The Ising ferromagnet in a field on a three-dimensional net with coordination 3 and 5, from its Lee–Yang zeros

The infinite net has sites A, B, C and D in each cell (r₁,r₂,r₃). The bonds are A–B, A–B(0,1,0), A–B(0,1,−1), A–C, A–C(0,1,−1), B–D, B–D(0,−1,−1), C–D(1,0,0) and their translates, where a bare letter means cell 0. Relative to all spins up, each bond of unlike spins has weight u = e^(−2βJ) = 3/4, and each down spin z = e^(−2βh) = 1/2. Bound p = lim (ln Z)/N per site.

Bounds are rounded outwards (lower ones down, upper ones up), and the table's gaps come from the printed numbers.

By Lee and Yang all zeros lie at z = e^(iθ), so p is the mean of g(x) = ½ ln(1/4 + (1/2)x) over x = 2 − 2cos θ in [0, 4], and g's derivatives alternate in sign. The cluster expansion p = Σ bₖzᵏ gives cₖ = ⟨cos kθ⟩ = −k bₖ, and then ⟨x⟩ = 2 − 2c₁, ⟨x²⟩ = 6 − 8c₁ + 2c₂, and so on.

A cell has two sites of coordination 3 and two sites of coordination 5, eight bonds, no triangles and one four-ring. Expanding the density of down spins on Weitz's tree of self-avoiding walks gives, per cell of four sites:
4b₁ = 2u³ + 2u⁵, so c₁ = −675/2048
4b₂ = u⁴ + 2u⁶ − u⁸ − 4u¹⁰, so c₂ ≈ −0.1735
4b₃ = 4u⁷ + (2/3)u⁹ − 16u¹¹ + (38/3)u¹⁵, so c₃ ≈ −0.05813
4b₄ = (7/2)u⁸ + 17u¹⁰ − 58u¹² − 12u¹⁴ + (173/2)u¹⁶ + 11u¹⁸ − 49u²⁰, so c₄ ≈ −0.03026
4b₅ = 2u⁹ + 45u¹¹ − 102u¹³ − (973/5)u¹⁵ + 454u¹⁷ + 147u¹⁹ − 470u²¹ − 93u²³ + (1062/5)u²⁵, so c₅ ≈ 0.02650
4b₆ = (232/3)u¹² − 60u¹⁴ − 864u¹⁶ + (3401/3)u¹⁸ + 2071u²⁰ − 3317u²² − (3841/3)u²⁴ + 2593u²⁶ + 636u²⁸ − (2971/3)u³⁰, so c₆ ≈ 0.04964
The next cₖ are about 0.0388, 0.0185, −0.00278, −0.0176.

For k = 0, 1, …, the moments mₖ = ⟨xᵏ⟩ begin 1, 2723/1024, 2173101/262144, then about 27.9220, 98.0676, 353.361. The means of (4 − x)xᵏ begin 1373/1024, 615251/262144, then about 5.23692, 13.6202, 38.9094. These means, and the rules and series below, use the unrounded cₖ.

A Gauss, Radau or Lobatto rule replaces the spectrum by a few weighted nodes with the same moments up to order K, fixing none, one or both ends of x's range as nodes. The others are the roots of a polynomial that is orthogonal under the weight which vanishes at those ends. The rule integrates a Hermite interpolant of g, whose remainder has one sign, so rules with a node at 0 give lower bounds and the others upper bounds.
K = 1: Lobatto gives 0.3352 g(0) + 0.6648 g(4) ≈ −0.2323 + 0.2696, so p ≥ 0.037.
   Gauss gives g(2.659), so p ≤ 0.229.
K = 2: Radau gives 0.1470 g(0) + 0.85301 g(3.1174) ≈ −0.1019 + 0.2528, so p ≥ 0.150.
   Radau gives 0.5960 g(1.750) + 0.4040 g(4) ≈ 0.035 + 0.164, so p ≤ 0.199.
K = 3: Lobatto gives 0.07225 g(0) + 0.59471 g(2.2313) + 0.3330 g(4) ≈ −0.0501 + 0.0927 + 0.1350, so p ≥ 0.177.
   Gauss, from the roots of x² − 4.824x + 4.538, gives 0.3908 g(1.281) + 0.6092 g(3.543) ≈ −0.0227 + 0.2144, so p ≤ 0.192.
K = 4: Radau, from the roots of x² − 5.3009x + 6.0248, gives 0.036263 g(0) + 0.42945 g(1.6504) + 0.53429 g(3.6505) ≈ −0.02514 + 0.01557 + 0.19504, so p ≥ 0.1854.
   Radau, from the roots of x² − 3.945631x + 3.000745, gives 0.27879 g(1.0288) + 0.473150 g(2.91688) + 0.24806 g(4) ≈ −0.03745 + 0.12670 + 0.10058, so p ≤ 0.1899.

Gaps are relative to the last row's midpoint, p ≈ 0.189, and K = 9 is skipped.
K | p ≥ | p ≤ | gap/p
5 | 0.1878 | 0.1893 | 0.79%
6 | 0.18865 | 0.18912 | 0.25%
7 | 0.18890 | 0.18906 | 0.085%
8 | 0.188990 | 0.189042 | 0.028%
10 | 0.1890284 | 0.1890344 | 0.0032%
These rules and 10 exact moments took 4 s. The cluster expansion begins with about 0.1648 + 0.02169 + 0.002422 + 0.0004728 ≈ 0.1894. Over a range of z, K = 8 gives:
z | p ≥ | p ≤
1/10 | 0.033846 | 0.033847
1/4 | 0.088143 | 0.088145
1/2 | 0.188990 | 0.189042
3/4 | 0.30232 | 0.30317
9/10 | 0.3736 | 0.3765

The magnetization is M = ⟨(3/4)/(1/4 + (1/2)x)⟩. That function's derivatives have the opposite signs, so the K = 10 rules swap sides and give 0.56921 ≤ M ≤ 0.56932. Using only |cₖ| ≤ 1 beyond order 10 would leave a gap of 0.00016 in p, 27 times the one in the row K = 10.